Consistent marginals for the spin-1 XX chain with single-ion anisotropy

Each site n ∈ ℤ has a spin Sₙ of length 1 (ħ = 1), and

H = Σₙ [SˣₙSˣₙ₊₁ + SʸₙSʸₙ₊₁ − (Sᶻₙ)²].

Bound the ground-state energy per site, e, by requiring a cluster's density matrix to look translation invariant.

Gaps and percentages come from the printed, rounded numbers, unless stated otherwise.

On S₁…S₅, sharing each term equally among its copies gives

K = (1/4) (Sˣ₁Sˣ₂ + Sʸ₁Sʸ₂ + Sˣ₂Sˣ₃ + Sʸ₂Sʸ₃ + Sˣ₃Sˣ₄ + Sʸ₃Sʸ₄ + Sˣ₄Sˣ₅ + Sʸ₄Sʸ₅) − (1/5) [(Sᶻ₁)² + (Sᶻ₂)² + (Sᶻ₃)² + (Sᶻ₄)² + (Sᶻ₅)²],

whose translates add up to H. The lowest sectors of K begin at −1.7093 for total Sᶻ = 0 (51 states), −1.696 for ±1 (45) and −1.591 for ±2 (30). So e ≥ −1.7093 (bounds are verified and rounded outwards). Averaged over translations, the true state has the same reduced density matrix (marginal) on S₁…S₄ and S₂…S₅, and minimizing ⟨K⟩ under that condition raises the bound to −1.6899. To see what matters, each row below requires one more operator to have the same mean on all its copies in the cluster. Each was picked for its gain and simplicity, from up to 13 tried at that step. Any last rows that gained almost nothing are left out.

operator | copies' means in the previous optimal density matrix | e ≥ | part of the full gain so far | lost if only this row is dropped (from unrounded values)
SᶻₙSᶻₙ₊₁ | −0.39, −0.20, −0.20, −0.39 | −1.6934 | 82% | 57%
SᶻₙSᶻₙ₊₂ | −0.024, 0.028, −0.024 | −1.6910 | 94% | 12%
(Sᶻₙ)² | 0.623, 0.594, 0.596, 0.594, 0.623 | −1.6905 | 97% | 3%

The multipliers of these conditions add terms that cancel between translates. Rounded, they give the certificate

K′ = 0.25 (Sˣ₁Sˣ₂ + Sʸ₁Sʸ₂) + 0.25 (Sˣ₂Sˣ₃ + Sʸ₂Sʸ₃) + 0.25 (Sˣ₃Sˣ₄ + Sʸ₃Sʸ₄) + 0.25 (Sˣ₄Sˣ₅ + Sʸ₄Sʸ₅) − 0.18 (Sᶻ₁)² − 0.21 (Sᶻ₂)² − 0.22 (Sᶻ₃)² − 0.21 (Sᶻ₄)² − 0.18 (Sᶻ₅)² − 0.07 Sᶻ₁Sᶻ₂ + 0.07 Sᶻ₂Sᶻ₃ + 0.07 Sᶻ₃Sᶻ₄ − 0.07 Sᶻ₄Sᶻ₅ − 0.05 Sᶻ₁Sᶻ₃ + 0.1 Sᶻ₂Sᶻ₄ − 0.05 Sᶻ₃Sᶻ₅.

The lowest sectors of K′ begin at −1.6905 for total Sᶻ = 0, −1.6901 for ±1 and −1.631 for ±2. So e ≥ −1.6905. The full −1.6899 uses all the conditions, in a separate certificate.

Matrix-product states of bond dimension χ give e ≤ −1.652 (χ = 2), −1.661 (χ = 4) and −1.664 (χ = 8 to 32). The best product state found has −1.563, so the correlation energy is about 0.101. The table's three lower bounds impose no condition, equal means for the terms of H, and equal marginals. The gap from the third to −1.664 is given relative to the correlation energy.

cluster | states | no condition | terms of H | marginals | gap | time
S₁S₂ | 9 | −2 | −2 | −2 | 333% | 0.3 s
S₁S₂S₃ | 27 | −1.726 | −1.723 | −1.723 | 58% | 0.06 s
S₁…S₄ | 81 | −1.748 | −1.721 | −1.721 | 56% | 0.1 s
S₁…S₅ | 243 | −1.7093 | −1.692 | −1.6899 | 26% | 0.3 s

Hence −1.6899 ≤ e ≤ −1.664. The lower bound comes from the marginals on S₁…S₅, by a separate certificate that is not printed. On S₁…S₅, operators outside H close 8% of the gap left at −1.692.

uncertified mean | optimum on 5 spins | trial state
SˣₙSˣₙ₊₁ + SʸₙSʸₙ₊₁ | −1.094 | −1.051
(Sᶻₙ)² | 0.595 | 0.614
SᶻₙSᶻₙ₊₁ | −0.272 | −0.260
SᶻₙSᶻₙ₊₂ | −0.026 | 0.005

The optimum has entropy under 0.01 bits on S₁…S₅ but 1.57 on S₁…S₄, a drop that no translation-invariant state can have.

With coefficient g on O = (Sᶻₙ)², equal marginals within S₁…S₅ and freshly optimized trial states with χ ≤ 16 give:

g | e ≥ | e ≤ | product state | gap | ⟨O⟩ at the optimum | in the trial state
−0.25 | −1.275 | −1.241 | −1.129 | 30% | 0.509 | 0.517
−0.5 | −1.406 | −1.374 | −1.266 | 30% | 0.539 | 0.548
−1 | −1.6899 | −1.664 | −1.563 | 26% | 0.595 | 0.614
−1.5 | −2.015 | −1.989 | −1.891 | 27% | 0.704 | 0.687
−2 | −2.391 | −2.355 | −2.250 | 34% | 0.795 | 0.786